Freezing one spin at a time: a lower bound for an 11-site piece of the triangular lattice in the attractive Hubbard model

The sites, with one orbital each, lie on a triangular grid:

 1   2   3
   4   5       6
 7       8   9  10
          11

The 15 nearest-neighbour bonds are 1–2–3, 4–5, 8–9–10, 1–4, 2–4, 2–5, 3–5, 4–7, 5–8, 6–9, 6–10, 8–11 and 9–11. The Hamiltonian is H = −t Σ hᵢⱼ + Σ εᵢnᵢ + U Σ nᵢ↑nᵢ↓, where hᵢⱼ = Σσ (c†ᵢσ cⱼσ + h.c.) hops along a bond. Here t = 1 and U = −2, so energies are in units of t. The site energy εᵢ is −3 on site 5, and 0 elsewhere.

We bound E₀, the lowest energy of this finite lattice model with six electrons, from below using only 11×11 matrices.

Bounds are rounded outwards (lower ones down, upper ones up), unless marked “about”. Gaps and percentages come from the printed numbers.

The one-electron levels are −4.407, −2.544, −1.584, −0.908, −0.461, 0.130, 1, 1.105, 1.389, 1.579 and 1.701, so six free electrons close a shell below a gap of 0.676. Minimizing the one-body part and the interaction separately gives about −23.07. From above, the best determinant found gives −19.7011 and a Lanczos vector of spin 0 over 27,225 determinants gives E₀ ≤ −19.9681, a correlation energy of 0.2670.

Every multiplet has a state with three electrons of each spin. Write H = H↑ + H↓, where H↑ has the up spins' one-body terms and half of the interaction. The down electrons don't move in H↑ (a Falicov–Kimball model), so its minimum is found by freezing them on three sites, lowering those by 1, and filling the lowest three levels. H↓ has the same minimum. There are 165 patterns, in 129 symmetry classes, and all were bounded in interval arithmetic in <0.01 s. These are the lowest eight and the highest two. A bond is cut if just one of its ends holds a frozen electron.

frozen on | equivalent patterns | bonds cut | moving electrons there | energy ≥
{4, 5, 9} | 1 | 10 | 1.88 | −10.2362
{1, 5, 9} | 1 | 10 | 1.88 | −10.2185
{2, 5, 9} | 1 | 10 | 1.82 | −10.1609
{1, 4, 5} | 1 | 6 | 1.66 | −10.0970
{1, 2, 5} | 1 | 6 | 1.65 | −10.0546
{5, 8, 9} | 1 | 7 | 1.62 | −10.0472
{4, 5, 6} | 2 | 8 | 1.69 | −10.0428
{2, 4, 5} | 1 | 6 | 1.60 | −10.0378
{2, 3, 7} | 1 | 5 | 0.70 | −9.0749
{3, 7, 11} | 1 | 5 | 0.81 | −9.0509

With {4, 5, 9} frozen, the filled levels are −5.187, −2.985 and −2.065, and the next is −0.953. No pattern cuts more than its 10 bonds. Before rounding, the filled levels add up to the table's first energy, so E₀ ≥ 2×(−10.2362) = −20.4724. That closes 84% of the distance from −23.07 to the upper bound and leaves 189% of the correlation energy.

Nothing yet makes the frozen and the moving electrons share one density, as the two spins do at Sᶻ = 0 in any multiplet. Adding Σ wᵢ(nᵢ↑ − nᵢ↓) to H↑ and subtracting it from H↓ leaves H unchanged, and keeps the halves mirror images. A moving electron now pays wᵢ and a frozen one −wᵢ. The table gives mean densities per spin and site for the pattern above, each rounded on its own, and tuned values of w, with w₁ = 0.

equivalent sites | frozen | moving | trial state | w
1 | 0 | 0.22 | 0.33 | 0
2 | 0 | 0.19 | 0.26 | 0.06
3 | 0 | 0.05 | 0.04 | 0.29
4 | 1 | 0.50 | 0.35 | −0.02
5 | 1 | 0.87 | 0.90 | −0.5
6, 10 | 0 | 0.14 | 0.16 | 0.12
7 | 0 | 0.10 | 0.06 | 0.23
8 | 0 | 0.16 | 0.17 | 0.13
9 | 1 | 0.51 | 0.44 | −0.12
11 | 0 | 0.12 | 0.13 | 0.15

lowest patterns now | bonds cut | filled levels' sum ≥ | Σw over the pattern | energy ≥
{1, 5, 9} | 10 | −10.6226 | −0.62 | −10.0026
{4, 5, 7} | 5 | −10.2911 | −0.29 | −10.0011
{4, 5, 9} | 10 | −10.6394 | −0.64 | −9.9994
{6, 8, 10} | 5 | −9.6288 | 0.37 | −9.9988
{2, 5, 8} | 7 | −10.3087 | −0.31 | −9.9987
{3, 4, 7} | 5 | −9.4984 | 0.5 | −9.9984

So E₀ ≥ 2×(−10.0026) = −20.0052, and the gap shrinks by 93%, to 14% of the correlation energy. For other U and electron numbers N the same steps give:

U | N | a lowest pattern at w = 0 | bonds cut | E₀ ≥ | with tuned w | E₀ ≤ (determinant)
−4 | 6 | {4, 5, 9} | 10 | −24.564 | −23.840 | −22.817
0.5 | 6 | {3, 7, 11} | 5 | −16.925 | −16.510 | −16.477
2 | 6 | {3, 7, 11} | 5 | −16.606 | −15.214 | −14.829
4 | 6 | {3, 7, 11} | 5 | −16.338 | −14.227 | −12.950
8 | 6 | {3, 7, 11} | 5 | −16.038 | −13.368 | −10.954
16 | 6 | {3, 7, 11} | 5 | −15.771 | −12.898 | −10.103
−2 | 2 | {5} | 4 | −10.207 | −9.904 | −9.875
−2 | 4 | {5, 9} | 8 | −16.158 | −15.632 | −15.479
−2 | 8 | {4, 5, 6, 11} | 10 | −23.487 | −23.207 | −22.682
−2 | 10 | {1, 5, 6, 7, 11} | 11 | −26.049 | −25.770 | −25.089
−2 | 12 | {1, 3, 5, 6, 7, 11} | 11 | −28.024 | −27.563 | −27.016